Bottom of the lowest band, from local energies, in a rectangular lattice with plane group pm

A particle in the infinite continuum has H = −∇² + V, where

V = −C₁ + C₂ − 0.8 C₃
C₁ = cos x
C₂ = cos y
C₃ = cos x sin y

The coordinates are the phases bᵢ·r of the cell's reciprocal basis, so ∇² = ∂x² + 1.5∂y², with energies in units of ħ²b₁²/2m. Reciprocal vectors G = (h, j) have integer entries, and |G|² = h² + 1.5j². Bound the least energy E₀, which is measured from V's mean.

Bounds are rounded outwards (lower ones down, upper ones up). Percentages come from the printed numbers.

Term by term V ≥ −(1×1 + 1×1 + 0.8×1) = −2.8, and subdividing the cell proves V ≥ v = −2.29. To improve on E₀ ≥ −2.29, write H = (∇ + ∇S)†·(∇ + ∇S) + ε, with S real and periodic. Here ε = V + ∇²S − |∇S|² is the local energy of exp(−S). The first term is nonnegative and annihilates exp(−S), so min ε ≤ E₀ ≤ max ε (Barta).

Build S from C₁, C₂ and C₃. Each symmetrized wave C below has −∇²C = tC, so its coefficient in ∇Cᵢ·∇Cⱼ is that in CᵢCⱼ times (tᵢ + tⱼ − t)/2.

wave | t | size at most
C₁ | 1 | 1
C₂ | 1.5 | 1
C₃ | 2.5 | 1
C₄ = sin y | 1.5 | 1
C₅ = cos x cos y | 2.5 | 1
C₆ = cos 2x | 4 | 1
C₇ = cos 2x sin y | 5.5 | 1
C₈ = cos 2y | 6 | 1
C₉ = cos x sin 2y | 7 | 1
C₁₀ = cos 2x cos 2y | 10 | 1

C₁² = 1/2 + (1/2) C₆, so |∇C₁|² = 1/2 − (1/2) C₆
C₁C₂ = C₅, so ∇C₁·∇C₂ = 0
C₁C₃ = (1/2) C₄ + (1/2) C₇, so ∇C₁·∇C₃ = (1/2) C₄ − (1/2) C₇
C₂² = 1/2 + (1/2) C₈, so |∇C₂|² = 3/4 − (3/4) C₈
C₂C₃ = (1/2) C₉, so ∇C₂·∇C₃ = −(3/4) C₉
C₃² = 1/4 + (1/4) C₆ − (1/4) C₈ − (1/4) C₁₀, so |∇C₃|² = 5/8 + (1/8) C₆ + (1/8) C₈ + (5/8) C₁₀

For S = s₁C₁ + s₂C₂ + s₃C₃, ε has mean −0.5 s₁² − 0.75 s₂² − 0.625 s₃², and its terms include C₁ times −1 − s₁, C₂ times 1 − 1.5 s₂ and C₃ times −0.8 − 2.5 s₃.

The coefficients −1, 2/3 and −0.32 would make ∇²S cancel V. Tuned for a term-by-term estimate, S = −0.18 C₁ + 0.34 C₂ − 0.32 C₃ gives
ε = −0.1669 − 0.82 C₁ + 0.49 C₂ − 0.0576 C₄ + 0.0034 C₆ + 0.0576 C₇ + 0.0739 C₈ − 0.1632 C₉ − 0.064 C₁₀.
The waves add up to at most 1.7297 in size, so E₀ ≥ −1.897.

Tuned for the true minimum, S = −0.49 C₁ + 0.4 C₂ − 0.25 C₃ gives
ε = −0.2791125 − 0.51 C₁ + 0.4 C₂ − 0.175 C₃ − 0.1225 C₄ + 0.1122375 C₆ + 0.1225 C₇ + 0.1121875 C₈ − 0.15 C₉ − 0.0390625 C₁₀.
At (0, π), ε ≈ −1.004, and subdivision proves −1.037 ≤ ε ≤ 0.95 everywhere.

Since min ε is concave in S, it can be maximized numerically, and then proved by subdivision. The listed waves join S in order of their terms' sizes in the last ε above. The shortfall is measured from the upper end of −0.7410 ≤ E₀ ≤ −0.7409, which Ritz's method and a Schur complement give in 475 fully symmetric functions (the ground state is positive, so it has that symmetry).

waves in S | rounded coefficients of C₁, C₂, C₃ | E₀ ≥ | relative shortfall | time
C₁, C₂ and C₃ | −0.49, 0.39, −0.25 | −1.036 | 40% | 51 ms
+ C₄, C₉ | −0.57, 0.46, −0.20 | −0.915 | 23% | 40 ms
+ C₆, C₇, C₈ | −0.72, 0.50, −0.21 | −0.839 | 13% | 46 ms
+ C₅, C₁₀ | −0.70, 0.49, −0.24 | −0.819 | 11% | 56 ms
+ 10 more from the previous row's ε | −0.77, 0.52, −0.28 | −0.776 | 4.7% | 0.1 s
+ 20 more from the previous row's ε | −0.82, 0.54, −0.29 | −0.758 | 2.3% | 0.5 s

The dual of the first row minimizes the energy over densities subject only to the uncertainty relation ⟨−∇²⟩ ≥ (1/4) ⟨C₁⟩²/⟨1/2 − (1/2) C₆⟩ and those for other mixtures of C₁, C₂ and C₃. These means are uncertified:

mean of | relaxed density | ground state
C₁ | 0.70 | 0.64
C₂ | −0.50 | −0.47
C₃ | 0.31 | 0.19
−∇² | 0.42 | 0.52

Second-order perturbation theory gives −1²×(1/2)/1 − 1²×(1/2)/1.5 − 0.8²×(1/4)/2.5 ≈ −0.8973, which is provably too low, by about 21% of |E₀|.